A one-dimensional cluster A₃B with contact forces

The real line holds three bosons A of mass 1 and one particle B of mass 3. H = Σpᵢ²/2mᵢ + Σgᵢⱼδ(xᵢ − xⱼ) over six pairs (ħ = 1), where g(AA) = −1 and g(AB) = −1. Is A₃B stable, and where is the bottom E of its spectrum?

Decimal bounds, including those on the margin of stability, are rounded outwards (lower ones down, upper ones up). Percentages come from the printed bounds.

A pair of reduced mass μ has the cusp exp(−κ|x|), with κ = −μg: κ(AA) = 1 × 1/2 = 1/2 and κ(AB) = 1 × 3/4 = 3/4. So A₂ is bound at −½ × 1/2 × 1 = −1/4 and AB is bound at −½ × 3/4 × 1 = −3/8.

Hall–Post: the internal kinetic energy is the sum of the pairs' relative ones with weights (mᵢ + mⱼ)/6, and each weight divides that pair's energy. That gives E ≥ −3 × (1/4)/(1/3) − 3 × (3/8)/(2/3) = −63/16 = −3.9375.

Barta: E is at least the least Hψ/ψ of any positive ψ. The product ψ of the six cusps cancels every δ, and decays in each gap at the rate a = Σκ of the pairs spanning it. With vᵢ = −∂ᵢ ln ψ/mᵢ, the two orderings up to reflection have
ordering | a | v | Hψ/ψ = −Σ½mv² | probability
AAAB | 7/4, 5/2, 9/4 | −7/4, −3/4, 1/4, 3/4 | −49/32 − 9/32 − 1/32 − 27/32 = −43/16 | 7/16
AABA | 7/4, 5/2, 7/4 | −7/4, −3/4, 1/4, 7/4 | −49/32 − 9/32 − 3/32 − 49/32 = −55/16 | 9/16
The least value, in AABA, proves E ≥ −55/16 = −3.4375. The probabilities go as 1/Πa, and averaging gives E ≤ −199/64 ≤ −3.1093.

The v need not be a gradient. Squaring ∂ᵢ + mᵢvᵢ proves E ≥ −max Σ½mv² whenever the separation speeds of two neighbours, before and after their exchange, add up to at least −2g: 2 for AA and 2 for AB. The optimum rounds to this, with v reversed and negated in mirror images.
ordering | v | Σ½mv²
AAAB | −1.84, −0.84, 0.16, 0.84 | 3.1168
AABA | −1.72, −0.72, 0.28, 1.6 | 3.136
In AABA, for instance, AA has 2 × 1 = 2, AB has 1 + 1 = 2 with ABAA and BA has 1.32 + 0.68 = 2 with AAAB. Hence E ≥ −3.136.

For an upper bound, let the rate in a gap depend freely on the two groups that it separates: a = 1.7 for A–A₂B, 2.4 for B–A₃ and 2.5 for A₂–AB.
ordering | probability | v | Σ½mv² | contacts Σga
AAAB | 0.4146 | −1.7, −0.8, 0.1, 0.8 | 2.730 | −1.7 − 2.5 − 2.4 = −6.6
AABA | 0.5854 | −1.7, −0.8, 4/15, 1.7 | 3.317 | −1.7 − 2.5 − 1.7 = −5.9
The unrounded entries give E ≤ −3.1168, and sums of 3, 8 and 24 such functions, with identical particles told apart and then symmetrized, give −3.1205, −3.1220 and −3.1222 (0.79 s).

Against E ≤ −3.1222, relative gaps are 26% for Hall–Post, 10% for Barta and 0.20% for the unrounded v, whose bound is −3.1286 (9 ms). Uncertified, the optimum's multipliers (and the trial state) give probability 0.613 (0.596) to AABA and 0.387 (0.404) to AAAB, while ⟨δ⟩ is 0.94 (0.93) for AA and 1.15 (1.15) for AB.

The same bound on the fragments gives thresholds of at least −1.3349 for A + A₂B, −1 for B + A₃ and −5/8 for A₂ + AB. So A₃B is stable, by at least 1.7873, or about 57% of |E|.